3 + 12 unequal charges on the sphere S³ with the long-range repulsion −r

15 classical particles lie on the unit sphere in ℝ⁴: 3 of kind A with charge q = 1 and 12 of kind B with charge q = 3. A pair at chord distance r has the energy qq′ times −r. Enclose the lowest total energy E₀.

Bounds are rounded outwards (lower ones down, upper ones up). Unless stated otherwise, gaps come from the printed bounds.

With t = x·y = 1 − r²/2, two unit charges have f(t) = −(2 − 2t)^(1/2). The zonal polynomials of S³ are P₁ = t, P₂ = (4t² − 1)/3, P₃ = 2t³ − t, P₄ = (16t⁴ − 12t² + 1)/5, … By the addition theorem, Σ_ij z_i z_j P_k(t_ij) ≥ 0 for any weights z.

First take z = q. Then any h = Σ c_k P_k ≤ f with c₁, c₂, … ≥ 0 gives E₀ ≥ [1521c₀ − 111h(1)]/2, as Σq = 39 and Σq² = 111. That is the Delsarte–Yudin problem for M = 507/37 ≈ 13.703 equal particles. If their low multipoles vanished, a particle's partners would have Σ t^j = M⟨t^j⟩ − 1, with the uniform average ⟨t^j⟩, that is −1, 2.4257, −1, 0.7128, … The best h of degree m touches f at the nodes t of their Gauss or Radau rule, with weights w, and proves 55.5 Σ w f. The table uses the unrounded t and w.
m | t (w) | f(t) | lower bound
1 | −0.079 (12.7) | −1.469 | −1035.6
2 | −1 (2.27), 0.122 (10.43) | −2.000, −1.325 | −1019.36
3 | −0.612 (5), 0.268 (7.7) | −1.796, −1.210 | −1015.705

A single h touches f at the same t for all pairs, whatever their charges. Instead give pairs of the kinds a and b their own h_ab = c_ab + Σ G_k[a, b] P_k ≤ f. If the matrices G_k are positive semidefinite, each multipole term T_k = ½ Σ_ij q_i q_j G_k[a_i, a_j] P_k(t_ij) is nonnegative, and E is a constant plus Σ_pairs qq′(f − h_ab) + Σ T_k. A certificate of degree 4, checked in interval arithmetic, is
h_AA = −1.36292 + 0.7698 P₁ + 0.1774 P₂ + 0.0756 P₃ + 0.0307 P₄
h_AB = −1.36452 + 0.7572 P₁ + 0.1588 P₂ + 0.0512 P₃ + 0.0087 P₄
h_BB = −1.36801 + 0.7449 P₁ + 0.1422 P₂ + 0.0347 P₃ + 0.0025 P₄
The G_k pass an exact positivity test, with determinants 7.2×10⁻⁵, 8.8×10⁻⁶, 1.9×10⁻⁶, 1.1×10⁻⁶. The constant is qq′c_ab for each pair, less ½q² Σ_k G_k[a, a] for each particle:
E₀ ≥ 3 × (−1.36292) + 108 × (−1.36452) + 594 × (−1.36801) − 1.5 × 1.0535 − 54 × 0.9243 = −1015.54731.

Semidefinite programs give the best certificates. The middle columns are the dual optimum's nearest shell with at least 0.05 partners, as t (partners), and are uncertified.
degree | A around A | A around B | B around B | lower bound | seconds
1 | 0.025 (2) | −0.03 (3) | −0.088 (11) | −1035.5 | 0.07
2 | 0.29 (2) | 0.202 (2.39) | 0.105 (9.09) | −1019.29 | 0.1
4 | 0.677 (1.01) | 0.422 (1.51) | 0.235 (6.94) | −1015.536 | 0.2
5 | 0.681 (0.75) | 0.427 (1.53) | 0.234 (6.94) | −1015.535 | 0.3
9 | 0.605 (0.47) | 0.434 (1.56) | 0.241 (6.7) | −1015.4938 | 0.4
16 | 0.602 (0.27) | 0.435 (1.58) | 0.241 (6.69) | −1015.4935 | 0.6

The best of 800 numerical descents has its nearest pairs in these ranges (up to four in a row).
pairs | t (partners) | energy of all such pairs
A around A | 0.07 (1.33), −0.99 (0.67) | −4.7236
A around B | 0.49 to 0.43 (1.5), −0.43 (0.5), −0.5 to −0.52 (1) | −149.1855
B around B | 0.31 to 0.23 (5), 0.13 to 0.1 (2), −0.46 (0.5), −0.57 to −0.58 (1.5) | −861.4990
So −1015.4935 ≤ E₀ ≤ −1015.4081. Relative to the correlation energy (the 57.93 saved over random positions), the gap is 0.51% with a single h of degree 3, and with matrices 35% at degree 1, 6.7% at 2, 0.22% at 4, 0.22% at 5, 0.15% at 9 and 0.15% at 16.

From unrounded values, the last gap comes from f − h on BB pairs (39%), T₄ (22%), T₇ (11%), T₃ (10%) and other terms, each no larger (18% in all). In the degree-16 certificate, the top eigenvectors of G₁, G₂, …, times the charges, weight a B 2.96, 2.69, 2.15, 0.76 times as much as an A, against the charge ratio 3.